Magnetization steps of spins 5/2 on a strip of 5 edge-sharing triangles

All 7 sites have spin s = 5/2. H = Σ J Sᵢ·Sⱼ over 11 bonds:
J = 1 on 1–2, 1–3, 2–3, 2–4, 3–4, 3–5, 4–5, 4–6, 5–6, 5–7, 6–7
Bound the lowest energy E(S) of each total spin. With M the total Sᶻ, which M are provably the ground state's in H − hM?

Bounds on E(S) are rounded outwards (lower ones down, upper ones up), and the largest ε is rounded up. Gaps, steps and percentages come from the printed numbers.

The polarized state has E(35/2) = 11×6.25 = 68.75. A magnon Σ uᵢS⁻ᵢ lowers this by ε if εuᵢ = Σⱼ J sⱼ(uᵢ − uⱼ). Here Σⱼ J sⱼ is 5 on {1,7}, 7.5 on {2,6} and 10 on {3,4,5}, which leads to ε(ε − 10)(ε² − 20ε + 175/2)(ε³ − 25ε² + 175ε − 1125/4) = 0. The largest ε is the top root of ε³ − 25ε² + 175ε − 1125/4, just under 13.7854. With each spin split into 2s spins 1/2, magnons are bosons whose hard cores and SᶻSᶻ repulsion (J > 0) only raise the energy, so E(35/2 − k) ≥ 68.75 − 13.7854k, and ε is the saturation field.

For S = 29/2, split H − 13M into solvable pieces, whose minima add up to a lower bound. S(A) sums the spins on the sites A, and a ⊗ b → c gives the sizes of two spins and of their sum. M′ is a piece's own M:
  S₄·S(2,6) − 6.5M′ is least at 5/2 ⊗ 5 → 11/2: −1.5 − 6.5×(11/2) = −37.25
  0.5 S(1,2,3)² − 6.5M′ is least at spin 11/2: 0.5×35.75 − 6.5×(11/2) = −17.875; likewise S(5,6,7)²
  0.5 S(3,4,5)² − 6.5M′ is least at spin 11/2: 0.5×35.75 − 6.5×(11/2) = −17.875
The pieces' fields total 6.5 on 1, 7; 2×6.5 = 13 on 2…6. The field missing on single spins costs at most 2×6.5×(5/2) = 32.5. Subtract the squares' s(s+1) terms, 39.375. The sum is −37.25 − 2×17.875 − 17.875 − 32.5 − 39.375 = −162.75, so at M = S, E(S) ≥ −162.75 + 13S.

A moment bound minimizes ⟨H⟩ requiring only ⟨O†O⟩ ≥ 0 for spin polynomials O of a given degree (at degree 3, scalars and vectors on connected sites), and that S² acts as S(S+1) in the moments used. From degree 2 it also uses two facts about a sector's lowest state: ⟨[H, Sᵢ·Sⱼ×Sₖ]⟩ = 0, and ⟨[O, [H, O]]⟩ ≥ 0 for O = Σ c Sᵢ·Sⱼ. At S = 29/2 the sizes are 12 (<0.1 s), 135 (0.1 s) and 622 (0.5 s) moments. Certified bounds on E(S), with the pieces retuned for each S:
S | multiplets | magnons ≥ | pieces ≥ | degree 1 ≥ | degree 2 ≥ | degree 3 ≥ | trial ≤
33/2 | 6 | 54.96 | 53.75 | 42.93 | 54.92 | 54.96 | 54.97
31/2 | 21 | 41.17 | 39.25 | 30.88 | 42.15 | 42.27 | 42.28
29/2 | 56 | 27.39 | 25.75 | 19.77 | 30.35 | 30.53 | 30.56
27/2 | 126 | 13.60 | 13.75 | 9.58 | 19.52 | 19.75 | 19.86
25/2 | 252 | −0.18 | 2.56 | 0.26 | 9.63 | 9.93 | 10.03
23/2 | 455 | −13.97 | −7.25 | −8.20 | 0.65 | 1.01 | 1.17
21/2 | 750 | −27.75 | −16.25 | −15.86 | −7.43 | −7.01 | −6.82
19/2 | 1140 | −41.54 | −24.25 | −22.74 | −14.66 | −14.19 | −13.98
17/2 | 1610 | −55.32 | −31.00 | −28.88 | −21.05 | −20.57 | −20.32
15/2 | 2121 | −69.11 | −37.19 | −34.32 | −26.68 | −26.19 | −25.93
13/2 | 2604 | −82.89 | −42.44 | −39.07 | −31.56 | −31.08 | −30.84
11/2 | 2975 | −96.68 | −46.82 | −43.15 | −35.74 | −35.27 | −35.06
9/2 | 3150 | −110.47 | −50.44 | −46.58 | −39.23 | −38.78 | −38.61
7/2 | 3060 | −124.25 | −52.69 | −49.38 | −42.06 | −41.63 | −41.48
5/2 | 2666 | −138.04 | −53.25 | −51.54 | −44.23 | −43.82 | −43.70
3/2 | 1974 | −151.82 | −53.25 | −53.09 | −45.75 | −45.36 | −45.29
1/2 | 1050 | −165.61 | −53.25 | −53.88 | −46.53 | −46.16 | −46.12

Relative to the spectrum's width, about 68.75 + 46.12 = 114.87, the worst gaps to the trial energies are 104% for magnons (at S = 1/2), 10% for pieces (at S = 9/2), 10% for degree 1 (at S = 33/2), 0.65% for degree 2 (at S = 15/2) and 0.23% for degree 3 (at S = 15/2).

M = S is lowest wherever its trial energy − hS is below the lower bound − hS′ of every other spin S′. That proves these steps below saturation:
  M = 1/2 between h = 0 and −45.36 + 46.12 = 0.76
  M = 3/2 between h = −45.29 + 46.16 = 0.87 and −43.82 + 45.29 = 1.47
  M = 5/2 between h = −43.7 + 45.36 = 1.66 and −41.63 + 43.7 = 2.07
  M = 7/2 between h = −41.48 + 43.82 = 2.34 and −38.78 + 41.48 = 2.7
  M = 9/2 between h = −38.61 + 41.63 = 3.02 and −35.27 + 38.61 = 3.34
  M = 11/2 between h = −35.06 + 38.78 = 3.72 and −31.08 + 35.06 = 3.98
  M = 13/2 between h = −30.84 + 35.27 = 4.43 and −26.19 + 30.84 = 4.65
  M = 15/2 between h = −25.93 + 31.08 = 5.15 and −20.57 + 25.93 = 5.36
  M = 17/2 between h = −20.32 + 26.19 = 5.87 and −14.19 + 20.32 = 6.13
  M = 19/2 between h = −13.98 + 20.57 = 6.59 and −7.01 + 13.98 = 6.97
  M = 21/2 between h = −6.82 + 14.19 = 7.37 and 1.01 + 6.82 = 7.83
  M = 23/2 between h = 1.17 + 7.01 = 8.18 and 9.93 − 1.17 = 8.76
  M = 25/2 between h = 10.03 − 1.01 = 9.02 and 19.75 − 10.03 = 9.72
  M = 27/2 between h = 19.86 − 9.93 = 9.93 and 30.53 − 19.86 = 10.67
  M = 29/2 between h = 30.56 − 19.75 = 10.81 and 42.27 − 30.56 = 11.71
  M = 31/2 between h = 42.28 − 30.53 = 11.75 and 54.96 − 42.28 = 12.68
  M = 33/2 between h = 54.97 − 42.27 = 12.7 and 68.75 − 54.97 = 13.78
The widest of these, at 33/35 of the full M, spans 7.8% of the saturation field.